Electrons at fillings 1/5, 2/5 and 2/3 of the lowest Landau level, with softened Coulomb repulsion

Spin-polarized electrons on the infinite plane are confined to the lowest Landau level, with ν particles per flux quantum. Lengths are in magnetic lengths ℓ, and energies in e²/ℓ. The Coulomb law is softened over a length 0.6. The pair potential is v(r) = 1/√(r² + 0.36), with transform v̂(k) = 2π exp(−0.6k)/k. We bound ε, the least interaction energy per particle less the uniform mean field, in this projected model.

Bounds are rounded outwards: lower ones and their terms down, and upper ones (the trial states' energies) up. Gaps and percentages come from the printed numbers.

The guiding centres Rⱼ have a structure factor s = ⟨|Σⱼ exp(ik·Rⱼ)|²⟩/N ≥ 0, averaged over angles and without the mean density's peak. Write x = k² and [f] = ∫s f exp(−x/2) dx. A particle has on average aₘ = 2ν − 2(−1)ᵐ + [Lₘ] ≥ 0 partners of relative angular momentum m, with Laguerre's Lₘ(x). The statistics make aₘ = 0 for even m. Pairs of holes can't be negative in number either, so aₘ ≥ 8 − 4/ν for odd m. With U = v̂/(4π), ε = ε₀ + [U]/2, where ε₀ = −½∫U exp(−x/2) dx = −0.41152, rounded down. Since s ≥ 0, any W ≤ U has [W] ≤ [U]. A certificate is a W whose moment the constraints bound from below. Interval arithmetic proves each inequality for all x > 0.

Those are the pair constraints. For three-fermion operators O, ⟨O†O + OO†⟩ ≥ 0 gives matrix conditions on the same unknowns. T2 is for a pair with odd m and a hole with angular momentum j about it, up to some m + j. Its diagonal is aₘ/4 + [ψ] ≥ 1, where ψ = 2(i!/(i + l)!) xˡ Lᵢ⁽ˡ⁾(x)² exp(−x/2), i = min(m, j) and l = |m − j|. T1 is for three particles, up to some total angular momentum, and starts with 3a₁ + a₃ ≥ 16 − 16/(3ν).

ν = 1/5.
W = 0.2668L₀ + 0.0863L₁ + 0.0276L₂ + 0.0083L₃ = 0.389 − 0.1664x + 0.0525x²/2 − 0.0083x³/6 ≤ U

x | 0.5 | 1 | 1.8 | 4 | 7.6 | 10 | 15
U | 0.4626 | 0.2744 | 0.1666 | 0.0753 | 0.0347 | 0.0237 | 0.0126
W | 0.3122 | 0.2475 | 0.1665 | 0.0549 | 0.0333 | −0.0333 | −0.8695

So [W] = 0.3996 − 0.778ν + 0.0863a₁ + 0.0083a₃, and ε ≥ −0.41152 + 0.12200 = −0.28952.

ν = 2/5.
W = 0.222L₀ + 0.0584L₁ + 0.0157L₂ + 0.0042L₃ = 0.3003 − 0.1024x + 0.0283x²/2 − 0.0042x³/6 ≤ U

x | 0.5 | 1 | 2 | 2.8 | 4 | 7.2 | 10 | 15
U | 0.4626 | 0.2744 | 0.1513 | 0.1095 | 0.0753 | 0.0372 | 0.0237 | 0.0126
W | 0.2526 | 0.2114 | 0.1465 | 0.1091 | 0.0723 | 0.0353 | −0.0087 | −0.4145

So [W] = 0.12116 + 0.0458a₁ + 0.0042(3a₁ + a₃ − 8/3), and ε ≥ −0.41152 + 0.06058 = −0.35094.

ν = 2/3. Use T2 for m = 1 and j = 2, with ψ = x(2 − x)² exp(−x/2). The optimum with pair constraints alone violates it, with a₁/4 + [ψ] = 0.926.
W = 0.2281L₀ + 0.064675L₁ + 0.0127L₂ + 0.0015L₃ + 0.0107ψ = 0.306975 − 0.094575x + 0.0172x²/2 − 0.0015x³/6 + 0.0107ψ ≤ U

x | 0.5 | 1 | 2.4 | 4 | 6.1 | 13.3
U | 0.4626 | 0.2744 | 0.1274 | 0.0753 | 0.0460 | 0.0154
W | 0.2712 | 0.2272 | 0.1273 | 0.0734 | 0.0453 | 0.0057

So [W] = 0.07765 + 0.0593(a₁ − 2) + 0.0006(a₃ − 2) + 0.0107(a₁/4 + [ψ] − 1) + 0.0009(3a₁ + a₃ − 8), and ε ≥ −0.41152 + 0.03882 = −0.37270.

Upper bounds come from Hartree–Fock states. Uniform occupation gives νε₀, and each density wave adds its direct energy less its exchange.

State | ν = 1/5 | ν = 2/5 | ν = 2/3
uniform occupation | −0.0823 | −0.1646 | −0.2743
stripes | −0.2334 (period 5.2) | −0.2962 (period 4.3) | −0.3454 (period 4.4)
triangular Wigner crystal | −0.2676 | −0.3141 | −0.3576 (of holes)
triangular crystal of 2-particle bubbles | −0.2014 | −0.2972 | −0.3431 (of holes)

Optimized lower bounds follow, first from the pair constraints up to a given m, and last with one group of them left out.

Constraints | ν = 1/5 | ν = 2/5 | ν = 2/3 | Time
s ≥ 0 alone | −0.4116 | −0.4116 | −0.4116 | –
m ≤ 1 | −0.3136 | −0.3566 | −0.3775 | 0.04 s
m ≤ 3 | −0.2893 | −0.3535 | −0.3734 | 0.03 s
m ≤ 5 | −0.2832 | −0.3521 | −0.3734 | 0.04 s
m ≤ 7 | −0.2822 | −0.3521 | −0.3734 | 0.04 s
m ≤ 11 | −0.2822 | −0.3514 | −0.3730 | 0.06 s
m ≤ 15 | −0.2820 | −0.3514 | −0.3729 | 0.07 s
m ≤ 19 | −0.2819 | −0.3514 | −0.3728 | 0.08 s
pairs and T1 to 15 | −0.2819 | −0.3496 | −0.3728 | 0.1 s
pairs and T2 to 4 | −0.2819 | −0.3514 | −0.3723 | 0.1 s
pairs and T2 to 10 | −0.2815 | −0.3441 | −0.3702 | 0.4 s
pairs and T1 to 15 and T2 to 16 | −0.2805 | −0.3429 | −0.3694 | 0.8 s
m ≤ 19 without the statistics' zeros | −0.2820 | −0.3534 | −0.3733 | –
m ≤ 19 without aₘ ≥ 0 | −0.3466 | −0.3629 | −0.3728 | –
m ≤ 19 without hole pairs | – | – | −0.3845 | –

With gaps relative to the best trial state's gain over uniform occupation:
At ν = 1/5, −0.2805 ≤ ε ≤ −0.2676 (7.0%); T1 and T2 close 9.8% of the gap that pairs leave.
At ν = 2/5, −0.3429 ≤ ε ≤ −0.3141 (19%); T1 and T2 close 23% of the gap that pairs leave.
At ν = 2/3, −0.3694 ≤ ε ≤ −0.3576 (14%); T1 and T2 close 22% of the gap that pairs leave.

The first amplitudes at the relaxations' optima are uncertified, and 0 means under 0.0005.

m | 1 | 3 | 5 | 7
pseudopotential Vₘ | 0.417 | 0.272 | 0.216 | 0.184
ν = 1/5: aₘ with pair constraints | 0 | 0 | 0 | 0.83
with T1 and T2 | 0 | 0 | 0.35 | 1.11
in the best trial state | 0.01 | 0.17 | 0.71 | 1.38
ν = 2/5: aₘ with pair constraints | 0 | 2.04 | 4.31 | 0.17
with T1 and T2 | 0.06 | 2.94 | 1.82 | 0.80
in the best trial state | 0.58 | 2.01 | 2.12 | 1.28
ν = 2/3: aₘ with pair constraints | 2.00 | 2.19 | 4.47 | 2.45
with T1 and T2 | 2.00 | 2.76 | 3.13 | 2.58
in the best trial state | 2.14 | 2.70 | 3.04 | 2.76